A one-dimensional mixture of three Bose gases and one Fermi gas with contact repulsion

Spinless particles fill an infinite line, with ħ = 1, total density 1 and pair potentials λc δ(x − x′). We bound the ground-state energy per particle, E, at λ = 0.02, 0.1, 1 and 5.

Species | Density | Mass | c with A | c with B | c with C | c with D
A (boson) | 0.1 | 1 | 5 | 5 | 4 | 2
B (boson) | 0.2 | 1.25 | 5 | 5 | 4 | 0
C (boson) | 0.6 | 0.5 | 4 | 4 | 4 | 1
D (fermion) | 0.1 | 2 | 2 | 0 | 1 | –

Bounds on E and e(γ) are rounded outwards (lower ones down, upper ones up). Gaps come from the printed numbers.

A Lieb–Liniger gas of density n, inverse mass μ and coupling g has the energy density μn³e(γ)/2, with γ = g/(μn). Here e rises from γ at weak coupling to π²/3, and is enclosed from its integral equation, at the unrounded γ. The lowest state of any symmetry is bosonic, so this is a lower bound for any set of species that share μ and g. Split H into such pieces, where the μ's of those that hold a species add to at most its 1/mass, and the g's of those that hold a pair to at most its λc. The pieces' energies add to a lower bound. Like fermions never meet, so their coupling counts as ∞.

λ | Piece | n | μ | g | γ | e(γ) ≥ | Energy
0.02 | ABC | 0.9 | 0.75 | 0.08 | 0.119 | 0.10211 | 0.027914
0.02 | AB | 0.3 | 0.05 | 0.02 | 1.33 | 0.79234 | 0.000535
0.02 | D | 0.1 | 0.5 | ∞ | ∞ | 3.2898 | 0.000822
So E ≥ 0.02927. Unused coupling: AD 0.04, CD 0.02.
0.1 | ABC | 0.9 | 0.8 | 0.39 | 0.542 | 0.3912 | 0.11407
0.1 | ACD | 0.8 | 0.076 | 0.0097 | 0.160 | 0.1341 | 0.00261
0.1 | AD | 0.2 | 0.124 | 0.1 | 4.03 | 1.591 | 0.00079
0.1 | C | 0.6 | 1.124 | 0.0003 | 0.000445 | 0.0004304 | 0.00005
0.1 | D | 0.1 | 0.3 | ∞ | ∞ | 3.289 | 0.00049
So E ≥ 0.1180. Unused coupling: AA 0.0003, AB 0.11, AC 0.0003, AD 0.0903, BB 0.11, BC 0.01, CD 0.0903.
1 | ABC | 0.9 | 0.8 | 2.7 | 3.75 | 1.531 | 0.4464
1 | ACD | 0.8 | 0.2 | 0.46 | 2.88 | 1.318 | 0.0675
1 | CD | 0.7 | 0.3 | 0.4 | 1.90 | 1.016 | 0.0523
1 | C | 0.6 | 0.7 | 0.44 | 1.05 | 0.6622 | 0.0501
So E ≥ 0.616. Unused coupling: AA 1.84, AB 2.3, AC 0.84, AD 1.54, BB 2.3, BC 1.3, CD 0.14.
5 | ABC | 0.9 | 0.8 | 11 | 15.3 | 2.5824 | 0.75303
5 | ACD | 0.8 | 0.2 | 2.2 | 13.8 | 2.5203 | 0.12904
5 | CD | 0.7 | 0.3 | 2.5 | 11.9 | 2.4294 | 0.12499
5 | C | 0.6 | 0.7 | 4.3 | 10.2 | 2.3273 | 0.17594
So E ≥ 1.183. Unused coupling: AA 11.8, AB 14, AC 6.8, AD 7.8, BB 14, BC 9, CD 0.3.

From above, a group of species shares one Lieb–Liniger wavefunction, with μ averaged over its particles and g over its pairs. Groups that overlap are independent, and add the mean field λc n n′ for each two of their species. Separate domains divide the line; n is then the density inside one, and its energy is weighted by its share.

λ | Group | Domain (share) | n | μ | g | γ | e(γ) ≤ | Energy
0.02 | ABC | 1 (1) | 0.9 | 73/45 | 37/450 | 0.0563 | 0.05086 | 0.030074
0.02 | D | 1 (1) | 0.1 | 0.5 | ∞ | ∞ | 3.290 | 0.000823
Mean field adds 0.001600, so E ≤ 0.03250.
0.1 | A | 1 (0.12) | 5/6 | 1 | 0.5 | 0.600 | 0.4259 | 0.01479
0.1 | BC | 2 (0.88) | 10/11 | 1.7 | 13/32 | 0.263 | 0.2102 | 0.11813
0.1 | D | 2 (0.88) | 5/44 | 0.5 | ∞ | ∞ | 3.290 | 0.00106
Mean field adds 0.00682, so E ≤ 0.1408.
1 | A | 1 (0.11) | 10/11 | 1 | 5 | 5.50 | 1.848 | 0.0764
1 | B | 2 (0.22) | 10/11 | 0.8 | 5 | 6.88 | 2.029 | 0.1341
1 | D | 2 (0.22) | 5/11 | 0.5 | ∞ | ∞ | 3.290 | 0.0170
1 | C | 3 (0.67) | 60/67 | 2 | 4 | 2.23 | 1.129 | 0.5432
So E ≤ 0.771.
5 | A | 1 (0.1) | 1 | 1 | 25 | 25.0 | 2.824 | 0.1412
5 | B | 2 (0.19) | 20/19 | 0.8 | 25 | 29.7 | 2.890 | 0.2562
5 | D | 2 (0.19) | 10/19 | 0.5 | ∞ | ∞ | 3.290 | 0.0228
5 | C | 3 (0.71) | 60/71 | 2 | 20 | 11.8 | 2.426 | 1.0395
So E ≤ 1.460.

Method | λ = 0.02 | λ = 0.1 | λ = 1 | λ = 5
E ≥, pieces of one species (0.03 s per λ) | 0.01543 | 0.0620 | 0.321 | 0.580
E ≥, pieces of up to two species (0.1 s) | 0.02361 | 0.0943 | 0.525 | 1.033
E ≥, pieces of up to three species (0.1 s) | 0.02927 | 0.1180 | 0.616 | 1.183
E ≥, pieces of up to four species (0.1 s) | 0.02927 | 0.1180 | 0.616 | 1.183
E ≤, all independent | 0.03344 | 0.1521 | 1.222 | 5.081
E ≤, one group | 2.48386 | 2.4839 | 2.484 | 2.484
E ≤, all apart | 0.05458 | 0.1941 | 0.956 | 1.794
E ≤, best grouping | 0.03250 | 0.1408 | 0.771 | 1.460
best gap/upper bound | 9.9% | 16% | 20% | 19%